19 strictly correlated electrons in a super-Gaussian dot with a power-law core

In the continuous plane, 19 electrons have a density ρ that is the sum of a part ∝ (1 + r²/4)⁻⁴, holding 1.5, and a part ∝ exp(−r³/8), holding 17.5. Pairs at distance d repel with w = 1/d. V is the least mean repulsion of any plan, a joint distribution of the 19 positions with density ρ.

Bounds on V are rounded outwards (lower ones down, upper ones up), and percentages come from the printed numbers unless stated otherwise.

A first bound uses only ∫r²ρ ≈ 1.5·2 + 17.5·2.64 = 49.2. As Σ_{i<j} d² = 19Σ|r_i|² − |Σr_i|², the mean d² of the 171 pairs is at most (1/9)·49.2 ≈ 5.47, and since w is falling and convex in d², V is at least 171 times w at that d²: V ≥ 73.

Upper bounds. The mean number N(r) within r is 1, 2, … at r = 0.413, 0.590, 0.730, 0.852, 0.963, 1.07, 1.17, 1.27, 1.36, 1.46, 1.56, 1.66, 1.77, 1.89, 2.02, 2.17, 2.35, 2.62. Cut ρ into 1900 thin annuli of equal weight, deal them into 100 equally likely configurations, optimize each one's angles and rotate it at random. Placing electrons at N(r) = t, 1 + t, 2 + t, … for 0 < t < 1 gives V ≤ 100.489, the zigzag t, 2 − t, 2 + t, 4 − t, 4 + t, … gives 100.418, and annealing the deal gives 100.314 (10 s).

Lower bounds. Suppose w ≥ g = u(r) + u(r′) + Σ_{l≤L} K_l(r, r′) cos lθ at all radii and mutual angles θ, where each kernel K_l is positive semidefinite. Summed over all pairs and self-pairs, its term is a sum of squared multipole moments, which average at least those of ρ (zero for l > 0). So V ≥ 18∫ρu + ½∬ρρK₀ − ½Σ∫ρK_l(r, r). A semidefinite program finds g in 20 radial splines, and interval arithmetic checks it everywhere, lowering it slightly where needed. Gaps to the best plan are relative to its repulsion:
L | unknowns | V ≥ | gap | time | g at r = r′ = 1.4
0 | 210 | 66.881 | 33% | 5 s | 0.357
1 | 420 | 86.345 | 14% | 11 s | 0.504 + 0.220 cos θ
2 | 630 | 94.033 | 6.3% | 12 s | 0.591 + 0.347 cos θ + 0.114 cos 2θ
3 | 840 | 97.502 | 2.8% | 14 s | 0.650 + 0.439 cos θ + 0.187 cos 2θ + 0.067 cos 3θ
4 | 1050 | 99.085 | 1.2% | 18 s | 0.691 + 0.503 cos θ + 0.240 cos 2θ + 0.109 cos 3θ + 0.038 cos 4θ
6 | 1470 | 100.105 | 0.21% | 25 s | 0.741 + 0.586 cos θ + 0.308 cos 2θ + 0.165 cos 3θ + 0.082 cos 4θ + 0.036 cos 5θ + 0.012 cos 6θ
8 | 1890 | 100.213 | 0.10% | 40 s | 0.758 + 0.614 cos θ + 0.333 cos 2θ + 0.186 cos 3θ + 0.100 cos 4θ + 0.050 cos 5θ + 0.022 cos 6θ + 0.007 cos 7θ + 0.002 cos 8θ
12 | 2730 | 100.224 | 0.090% | 87 s | 0.758 + 0.614 cos θ + 0.333 cos 2θ + 0.186 cos 3θ + 0.100 cos 4θ + 0.050 cos 5θ + 0.022 cos 6θ + 0.008 cos 7θ + 0.002 cos 8θ
Terms of g under 0.0005 in size are left out.

So 100.224 ≤ V ≤ 100.314. What follows is uncertified. In the best plan, multipole fluctuations account for 4% of the unrounded gap (l = 0), 6% (l = 1), 4% (l = 2), 3% (l = 3), 3% (l = 4) and 2% (l = 5). The rest is any other l, w − g on the plan's pairs, and discretization.

The bound's derivative approximates the Kantorovich potential v = δV/δρ; a trap −v would balance the repulsion. The last three columns are averages over the best plan, for an electron at r and for the count within r:
r | N(r) | ρ | v − v(3.1) | r² × outward force | distance to nearest neighbour | count's variance
0.18 | 0.19 | 1.9 | 9.33 | 0.02 | 0.75 | 0.2
0.32 | 0.60 | 1.9 | 9.18 | 0.14 | 0.76 | 0.2
0.67 | 2.55 | 1.7 | 8.45 | 1.20 | 0.76 | 0.4
0.91 | 4.51 | 1.6 | 7.70 | 2.95 | 0.77 | 0.5
1.1 | 6.31 | 1.4 | 6.99 | 4.80 | 0.81 | 0.3
1.3 | 8.34 | 1.3 | 6.16 | 7.34 | 0.83 | 0.7
1.5 | 10.39 | 1.1 | 5.28 | 10.02 | 0.88 | 0.4
1.7 | 12.34 | 0.88 | 4.40 | 12.42 | 0.95 | 0.4
1.9 | 14.10 | 0.68 | 3.55 | 14.73 | 1.0 | 0.9
2.2 | 16.21 | 0.42 | 2.40 | 17.01 | 1.1 | 0.3
2.8 | 18.40 | 0.10 | 0.649 | 18.62 | 1.5 | 0.2
3.1 | 18.77 | 0.040 | 0 | 18.98 | 1.7 | 0.2

How closely the rounded series for g follow w at r = r′ = 1.4 (rounded and not yet lowered, they can slightly exceed it):
θ | w | L = 1 | L = 2 | L = 4 | L = 12
15° | 2.736 | 0.717 | 1.025 | 1.481 | 1.831
30° | 1.380 | 0.695 | 0.949 | 1.228 | 1.333
45° | 0.933 | 0.660 | 0.836 | 0.932 | 0.933
60° | 0.714 | 0.614 | 0.708 | 0.695 | 0.713
75° | 0.587 | 0.561 | 0.582 | 0.555 | 0.587
90° | 0.505 | 0.504 | 0.477 | 0.489 | 0.505
105° | 0.450 | 0.447 | 0.402 | 0.449 | 0.451
120° | 0.412 | 0.394 | 0.361 | 0.410 | 0.413
150° | 0.370 | 0.313 | 0.347 | 0.356 | 0.370
180° | 0.357 | 0.284 | 0.358 | 0.357 | 0.357

Each program's dual is a relaxed pair distribution. In any plan 19 + 2⟨Σ_{i<j} cos lθ⟩ is a mean square, but these distributions need to keep it nonnegative only for l ≤ L:
l | L = 1 | L = 2 | L = 4 | L = 12 | plan
1 | 0.1 | 0.2 | 0.1 | 0.1 | 0.1
2 | −314 | 0.3 | 1.2 | 0.3 | 0.3
3 | 71 | −299 | 1.1 | 4 | 4
4 | 334 | 87 | 3 | 2.5 | 1.7
5 | −64 | 44 | −244 | 0.8 | 1.3
6 | −268 | 292 | 107 | 22 | 26